Cutting a C₂₂H₁₆ dication with four hexagons into fragments: lower bounds in the Hubbard model

The neutral parent is C₂₂H₁₆, with the SMILES C=Cc1ccc2c(ccc3cc4cccc(C=C)c4cc32)c1. Its 22 carbons, numbered in that order, have one π orbital each, and the 25 bonds are 1–2–…–18, 19–20–21, 3–22, 6–21, 7–22, 10–21, 12–19 and 16–19. The Hamiltonian is H = −Σ tᵢⱼhᵢⱼ + U Σ nᵢ↑nᵢ↓, where hᵢⱼ = Σσ (c†ᵢσ cⱼσ + h.c.) hops along a bond. The hopping tᵢⱼ is 1.1 on 1–2 and 17–18, 0.9 on 2–3 and 16–17, and 1 on the other bonds, with U = 8.

We bound E₀, the lowest energy of this finite lattice model with 20 π electrons, using interacting pieces of at most six atoms.

Bounds are rounded outwards (lower ones down, upper ones up). Gaps and percentages come from the printed numbers.

From above, the best determinant found, which breaks spin symmetry with |n↑ − n↓| up to 0.96, gives −8.139 and a matrix-product state of bond dimension 300 gives E₀ ≤ −11.467, with a hopping energy of −17.5. For a lower bound, put xᵢ = nᵢ − 1 and qᵢ = xᵢ²/2. Since Σxᵢ = −2, the on-site terms equal 8Σqᵢ − 8, and any multiple μ(Σxᵢ + 2) can be subtracted. If H is cut into pieces, E₀ is at least the sum of their lowest eigenvalues, each taken over all electron numbers N and spins S (Anderson's bound).

Start with the bonds. Each term is shared equally among those of the 25 pieces that contain it. Here μ = −3.6, which leaves a constant of −0.8. Like pieces share a row.

piece | how many | N, S | energy ≥
−1.1h₁₂ + 8q₁ + 4q₂ + 3.6x₁ + 1.8x₂ | 2 | 1, 1/2 | −0.805
−0.9h₂₃ + 4q₂ + (8/3)q₃ + 1.8x₂ + 1.2x₃ | 2 | 2, 0 | −0.801
−h₃₄ + (8/3)q₃ + 4q₄ + 1.2x₃ + 1.8x₄ | 12 | 2, 0 | −0.953
−h₄₅ + 4(q₄ + q₅) + 1.8(x₄ + x₅) | 4 | 2, 0 | −0.829
−h₆₇ + (8/3)(q₆ + q₇) + 1.2(x₆ + x₇) | 5 | 2, 0 | −1.071

So E₀ ≥ −0.8 − 2×0.805 − 2×0.801 − 12×0.953 − 4×0.829 − 5×1.071 = −24.119. The pieces' ground states disagree: ⟨q₂⟩ is 0.084 in {2, 3} but 0.273 in {1, 2} (the trial state has 0.052). Moving a little of a term to the piece where it contributes the higher energy raises the sum.

The next table tunes the shares, then adds a free-electron piece that spans the whole graph (its minimum is −Σ|one-electron levels|), and then lets overlapping pieces trade terms Sᵢ·Sⱼ, xᵢxⱼ and longer hops that cancel in the sum. Each entry has its own tuned μ. A piece that lies inside a larger one is dropped. A linking piece is a bond that those rings miss, with its neighbours if that makes at most six.

pieces | how many | atoms in each | equal | tuned | free piece | trades | gap/hopping energy | seconds
bonds | 25 | 2 | −24.08 | −23.83 | −21.45 | −21.45 | 57% | 3.9
stars (an atom and its neighbours) | 20 | 3–4 | −15.99 | −14.55 | −14.55 | −14.51 | 17% | 7.4
connected triples | 36 | 3 | −17.82 | −16.43 | −16.43 | −16.19 | 27% | 17
hexagons with linking pieces | 6 | 5–6 | −14.14 | −13.65 | −13.65 | −13.58 | 12% | 16
connected sets of four | 60 | 4 | −16.98 | −14.19 | −14.19 | −14.02 | 15% | 140
bonds with all their neighbours | 23 | 4–6 | −15.62 | −13.55 | −13.55 | −13.33 | 11% | 83

For the bonds with all their neighbours, the three steps remove 50%, 0% and 5% of the equal shares' gap.

Here is a whole certificate on the hexagons with linking pieces, with the shares from the column “tuned” rounded. Here μ = −2.6, which leaves a constant of −2.8. A piece's slack is its mean in the trial state less its bound.

piece | copies | N, S | energy ≥ | slack
−1.1h₁₂ − 0.9h₂₃ − 0.3h₃₄ − 0.2h₃,₂₂ + 8(q₁ + q₂) + 3.9q₃ + 1.2q₄ + 0.7q₂₂ + 2.6(x₁ + x₂) + 1.2x₃ + 0.4x₄ + 0.2x₂₂ | 1 | 5, 1/2 | −0.989 | 0.123
−0.7h₃₄ − 0.8h₃,₂₂ − (h₄₅ + h₅₆ + h₇,₂₂) − 0.5h₆₇ + 4.1(q₃ + q₇) + 6.8q₄ + 8q₅ + 3.5q₆ + 7.3q₂₂ + 1.4(x₃ + x₇) + 2.2x₄ + 2.6x₅ + x₆ + 2.4x₂₂ | 1 | 5, 1/2 | −2.198 | 0.398
−0.5h₆₇ − (h₆,₂₁ + h₇₈ + h₈₉ + h₉,₁₀) − 0.6h₁₀,₂₁ + 4.5q₆ + 3.9q₇ + 8(q₈ + q₉) + 4.1q₁₀ + 4.3q₂₁ + 1.6x₆ + 1.2x₇ + 2.6(x₈ + x₉) + 1.5x₁₀ + 1.8x₂₁ | 1 | 5, 1/2 | −2.453 | 0.663
−(h₁₀,₁₁ + h₁₁,₁₂ + h₁₉,₂₀ + h₂₀,₂₁) − 0.4h₁₀,₂₁ − 0.5h₁₂,₁₉ + 3.9(q₁₀ + q₁₂) + 8(q₁₁ + q₂₀) + 4q₁₉ + 3.7q₂₁ + 1.1(x₁₀ + x₁₂) + 2.6(x₁₁ + x₂₀) + 1.3x₁₉ + 0.8x₂₁ | 1 | 5, 1/2 | −2.230 | 0.647
−(h₁₂,₁₃ + h₁₃,₁₄ + h₁₄,₁₅) − 0.5h₁₂,₁₉ − 0.6(h₁₅,₁₆ + h₁₆,₁₉) + 4.1q₁₂ + 8(q₁₃ + q₁₄) + 6.6q₁₅ + 3.6q₁₆ + 2.8q₁₉ + 1.5x₁₂ + 2.6(x₁₃ + x₁₄) + 2.2x₁₅ + 1.2x₁₆ + 0.9x₁₉ | 1 | 5, 1/2 | −1.922 | 0.307
−0.4(h₁₅,₁₆ + h₁₆,₁₉) − 0.9h₁₆,₁₇ − 1.1h₁₇,₁₈ + 1.4q₁₅ + 4.4q₁₆ + 8(q₁₇ + q₁₈) + 1.2q₁₉ + 0.4(x₁₅ + x₁₉) + 1.4x₁₆ + 2.6(x₁₇ + x₁₈) | 1 | 4, 0 | −1.171 | 0.157

So E₀ ≥ −2.8 − 0.989 − 2.198 − 2.453 − 2.230 − 1.922 − 1.171 = −13.763. The slacks add up to 2.295, which is this certificate's gap up to rounding, and 29% of that lies in the piece on {6, 7, 8, 9, 10, 21}. The best entry in the table of all the cuts gives −13.33 ≤ E₀ ≤ −11.467.